How much charge puts FO¹⁶⁺'s 3dδ level at −12.5?

An electron in ℝ³ has H = −½Δ − λ(9/r_A + 8/r_B) in atomic units, with A and B fixed 0.3 apart. 3dδ is the lowest level with axial angular momentum 2. We enclose the coupling λ at which its energy is −12.5.

Bounds are rounded outwards (lower ones down, upper ones up), and the denominator ⟨P·WP⟩ is rounded down. Gaps come from the printed bounds.

Put ξ = (r_A+r_B)/0.3, η = (r_B−r_A)/0.3 and ψ = (x+iy)²e^(−0.75ξ)P(ξ,η), with AB along z. Times 2r_Ar_B, the equation becomes LP = λWP, with W = 5.1ξ + 0.3η ≥ 4.8 and
LP = −(ξ²−1)(P_ξξ − 1.5P_ξ) − 6ξ(P_ξ − 0.75P) − (1−η²)(P_ηη − 0.5625P) + 6ηP_η.
L is symmetric for the weight [(ξ²−1)(1−η²)]²e^(−1.5ξ), under which ξ and η are independent, with ⟨ξ⟩ = 145/39, ⟨ξ²⟩ = 619/39, ⟨ξ³⟩ = 9023/117, ⟨ξ⁴⟩ = 148199/351, ⟨η²⟩ = 1/7, ⟨η⁴⟩ = 1/21, ⟨η⁶⟩ = 5/231 and ⟨η⁸⟩ = 5/429.

λ is the lowest eigenvalue of this problem, and Temple's bound needs a floor ρ under the second. The values of 1/λ are the eigenvalues of the attraction relative to −½Δ + 12.5. For one charge Z they are (1/5)Z times 1/3 (once), 1/4, 1/5, …, from hydrogen's levels at m = 2. By Weyl's inequality, the sum's second is at most A's second plus B's first. So 1/λ₂ ≤ (9/5)(1/4) + (8/5)(1/3), and ρ = 60/59 will do. Adding the two top ones already gives λ ≥ 15/17.

L acts as
L(1) = 0.5625 + 4.5ξ − 0.5625η²,
L(ξ) = −1.5 − 5.4375ξ + 6ξ² − 0.5625ξη²,
L(η) = 6.5625η + 4.5ξη − 0.5625η³,
L(η²) = −2 + 14.5625η² + 4.5ξη² − 0.5625η⁴,
so P = 43 + ξ + 2η + 2η² has LP = 18.6875 + 188.0625ξ + 13.125η + 6ξ² + 9ξη + 4.9375η² + 8.4375ξη² − 1.125η³ − 1.125η⁴ and WP = 219.3ξ + 12.9η + 5.1ξ² + 10.5ξη + 0.6η² + 10.2ξη² + 0.6η³.
Then ⟨P·LP⟩/⟨P·WP⟩ ≈ 38972.68/42949.30, the mean, is between 0.90741 and 0.90742, so λ ≤ 0.90742. The residual f = LP − 0.91WP is
18.6875 − 11.5005ξ + 1.386η + 1.359ξ² − 0.555ξη + 4.3915η² − 0.8445ξη² − 1.671η³ − 1.125η⁴.
Averaged over η, f² is about 371.501 − 447.981ξ + 187.467ξ² − 31.5863ξ³ + 1.84688ξ⁴, and its exact coefficients give ⟨f²⟩ ≤ 25.3. The variance is at most ⟨f²/W⟩/⟨P·WP⟩, and W ≥ 4.8 puts that under 25.3/(4.8×42949.30) ≤ 0.000123. Temple's bound, mean − variance/(ρ − mean), is λ ≥ 0.90741 − 0.000123/(60/59 − 0.90742) ≥ 0.9062.

Goerisch's device recovers what W ≥ 4.8 wastes: for any polynomial w, ⟨f²/W⟩ ≤ 2⟨fw⟩ − ⟨Ww²⟩ + ⟨(f−Ww)²⟩/4.8. From 5.28 at w = 0, the best w of degrees (0,1) in ξ and η gives 4.64 (λ ≥ 0.90642), (1,2) gives 2.40 (λ ≥ 0.90689), (1,4) gives 2.40 (λ ≥ 0.90689), (2,6) gives 1.42 (λ ≥ 0.90710) and (4,8) gives 1.11 (λ ≥ 0.90717).

At w = 0, dropping any term but the 43 from 43 + ξ + 2η + 2η² leaves [0.9033, 0.9077] without ξ, [0.9053, 0.9076] without 2η and [0.9054, 0.9075] without 2η².

Lehmann's method maximizes Temple's bound over all P of given degrees in ξ and η, still with ρ = 60/59. The small w has the same degrees as P, and the large w, which the gap refers to, one more in ξ and two more in η. Each row raises whichever degree turns out to help more.
degrees | λ ≥ (small w) | λ ≥ (large w) | λ ≤ | gap/λ | time
(0,0) | 0.9029 | 0.9058 | 0.9078 | 0.22% | 1 ms
(1,0) | 0.90521 | 0.90675 | 0.90753 | 0.086% | 2 ms
(1,1) | 0.90612 | 0.90695 | 0.90744 | 0.054% | 4 ms
(1,2) | 0.90696 | 0.90717 | 0.90741 | 0.026% | 8 ms
(2,2) | 0.907285 | 0.907329 | 0.907384 | 0.0061% | 20 ms
(3,2) | 0.907353 | 0.907365 | 0.907381 | 0.0018% | 30 ms
(4,2) | 0.9073715 | 0.9073753 | 0.9073804 | 0.00056% | 40 ms
(5,2) | 0.9073767 | 0.9073783 | 0.9073803 | 0.00022% | 60 ms

By scaling, charges 9 and 8 at the distance 0.3λ have the energy (−12.5)/λ². By the virial theorem, distance times energy falls as they part, so FO¹⁶⁺ at 0.3 has 3dδ below (−12.5)/0.907381 ≤ −13.77.